Bottom of the lowest band, from local energies, in a one-dimensional lattice without a centre of inversion

A particle in the infinite continuum has H = −∇² + V, where

V = 0.8 C₁ + 0.6 C₂ − 0.4 C₃ + 0.4 C₄
C₁ = sin x
C₂ = cos 2x
C₃ = cos 3x
C₄ = sin 3x

Here x is the position times the lattice's wave number b, and energies are in units of ħ²b²/2m. Bound the least energy E₀, which is measured from V's mean.

Bounds are rounded outwards (lower ones down, upper ones up). Percentages come from the printed numbers.

Term by term V ≥ −(0.8×1 + 0.6×1 + 0.4×1 + 0.4×1) = −2.2, and subdividing the cell proves V ≥ v = −1.4. To improve on E₀ ≥ −1.4, write H = (∇ + ∇S)†·(∇ + ∇S) + ε, with S real and periodic. Here ε = V + ∇²S − |∇S|² is the local energy of exp(−S). The first term is nonnegative and annihilates exp(−S), so min ε ≤ E₀ ≤ max ε (Barta).

Build S from C₁, C₂, C₃ and C₄. Each symmetrized wave C below has −∇²C = tC, so its coefficient in ∇Cᵢ·∇Cⱼ is that in CᵢCⱼ times (tᵢ + tⱼ − t)/2.

wave | t | size at most
C₁ | 1 | 1
C₂ | 4 | 1
C₃ | 9 | 1
C₄ | 9 | 1
C₅ = cos x | 1 | 1
C₆ = sin 2x | 4 | 1
C₇ = cos 4x | 16 | 1
C₈ = sin 4x | 16 | 1
C₉ = cos 5x | 25 | 1
C₁₀ = sin 5x | 25 | 1
C₁₁ = cos 6x | 36 | 1
C₁₂ = sin 6x | 36 | 1

C₁² = 1/2 − (1/2) C₂, so |∇C₁|² = 1/2 + (1/2) C₂
C₁C₂ = −(1/2) C₁ + (1/2) C₄, so ∇C₁·∇C₂ = −C₁ − C₄
C₁C₃ = −(1/2) C₆ + (1/2) C₈, so ∇C₁·∇C₃ = −(3/2) C₆ − (3/2) C₈
C₁C₄ = (1/2) C₂ − (1/2) C₇, so ∇C₁·∇C₄ = (3/2) C₂ + (3/2) C₇
C₂² = 1/2 + (1/2) C₇, so |∇C₂|² = 2 − 2 C₇
C₂C₃ = (1/2) C₅ + (1/2) C₉, so ∇C₂·∇C₃ = 3 C₅ − 3 C₉
C₂C₄ = (1/2) C₁ + (1/2) C₁₀, so ∇C₂·∇C₄ = 3 C₁ − 3 C₁₀
C₃² = 1/2 + (1/2) C₁₁, so |∇C₃|² = 9/2 − (9/2) C₁₁
C₃C₄ = (1/2) C₁₂, so ∇C₃·∇C₄ = −(9/2) C₁₂
C₄² = 1/2 − (1/2) C₁₁, so |∇C₄|² = 9/2 + (9/2) C₁₁

For S = s₁C₁ + s₂C₂ + s₃C₃ + s₄C₄, ε has mean −0.5 s₁² − 2 s₂² − 4.5 s₃² − 4.5 s₄², and its terms include C₁ times 0.8 − s₁ + 2 s₁s₂ − 6 s₂s₄, C₂ times 0.6 − 4 s₂ − 0.5 s₁² − 3 s₁s₄, C₃ times −0.4 − 9 s₃ and C₄ times 0.4 − 9 s₄ + 2 s₁s₂.

The coefficients 0.8, 0.15, −2/45 and 2/45 would make ∇²S cancel V. Tuned for a term-by-term estimate, S = 0.84 C₁ + 0.029 C₂ − 0.044 C₃ + 0.05 C₄ gives
ε = −0.374444 + 0.00002 C₁ + 0.0052 C₂ − 0.004 C₃ − 0.00128 C₄ + 0.007656 C₅ − 0.11088 C₆ − 0.124318 C₇ − 0.11088 C₈ − 0.007656 C₉ + 0.0087 C₁₀ − 0.002538 C₁₁ − 0.0198 C₁₂.
The waves add up to at most 0.4030 in size, so E₀ ≥ −0.778.

Tuned for the true minimum, S = 0.78 C₁ + 0.035 C₂ − 0.033 C₃ + 0.043 C₄ gives
ε = −0.319871 + 0.06557 C₁ + 0.05518 C₂ − 0.103 C₃ + 0.0676 C₄ + 0.00693 C₅ − 0.07722 C₆ − 0.09817 C₇ − 0.07722 C₈ − 0.00693 C₉ + 0.00903 C₁₀ − 0.00342 C₁₁ − 0.012771 C₁₂.
At x = 3π/2, ε ≈ −0.477, and subdivision proves −0.494 ≤ ε ≤ 0.00 everywhere.

Since min ε is concave in S, it can be maximized numerically, and then proved by subdivision. The listed waves join S in order of their terms' sizes in the last ε above. The shortfall is measured from the upper end of −0.37719591 ≤ E₀ ≤ −0.37719590, which Ritz's method and a Schur complement give in 53 fully symmetric functions (the ground state is positive, so it has that symmetry).

waves in S | rounded coefficients of C₁, C₂, C₃, C₄ | E₀ ≥ | relative shortfall | time
C₁, C₂, C₃ and C₄ | 0.78, 0.036, −0.033, 0.043 | −0.493 | 31% | 26 ms
+ C₆, C₇ | 0.65, 0.094, −0.023, 0.056 | −0.415 | 10% | 45 ms
+ C₈, C₁₀, C₁₂ | 0.80, 0.035, −0.039, 0.046 | −0.400 | 6.0% | 22 ms
+ C₅, C₉, C₁₁ | 0.83, 0.037, −0.039, 0.048 | −0.3801 | 0.77% | 47 ms
+ 12 more from the previous row's ε | 0.84, 0.033, −0.039, 0.048 | −0.3771976 | 0.00045% | 0.1 s

The dual of the first row minimizes the energy over densities subject only to the uncertainty relation ⟨−∇²⟩ ≥ (1/4) ⟨C₁⟩²/⟨1/2 + (1/2) C₂⟩ and those for other mixtures of C₁, C₂, C₃ and C₄. These means are uncertified:

mean of | relaxed density | ground state
C₁ | −0.65 | −0.64
C₂ | −0.30 | −0.24
C₃ | 0.24 | 0.06
C₄ | −0.024 | 0.041
−∇² | 0.31 | 0.29

Second-order perturbation theory gives −0.8²×(1/2)/1 − 0.6²×(1/2)/4 − 0.4²×(1/2)/9 − 0.4²×(1/2)/9 ≈ −0.3828, which is provably too low, by about 1.5% of |E₀|.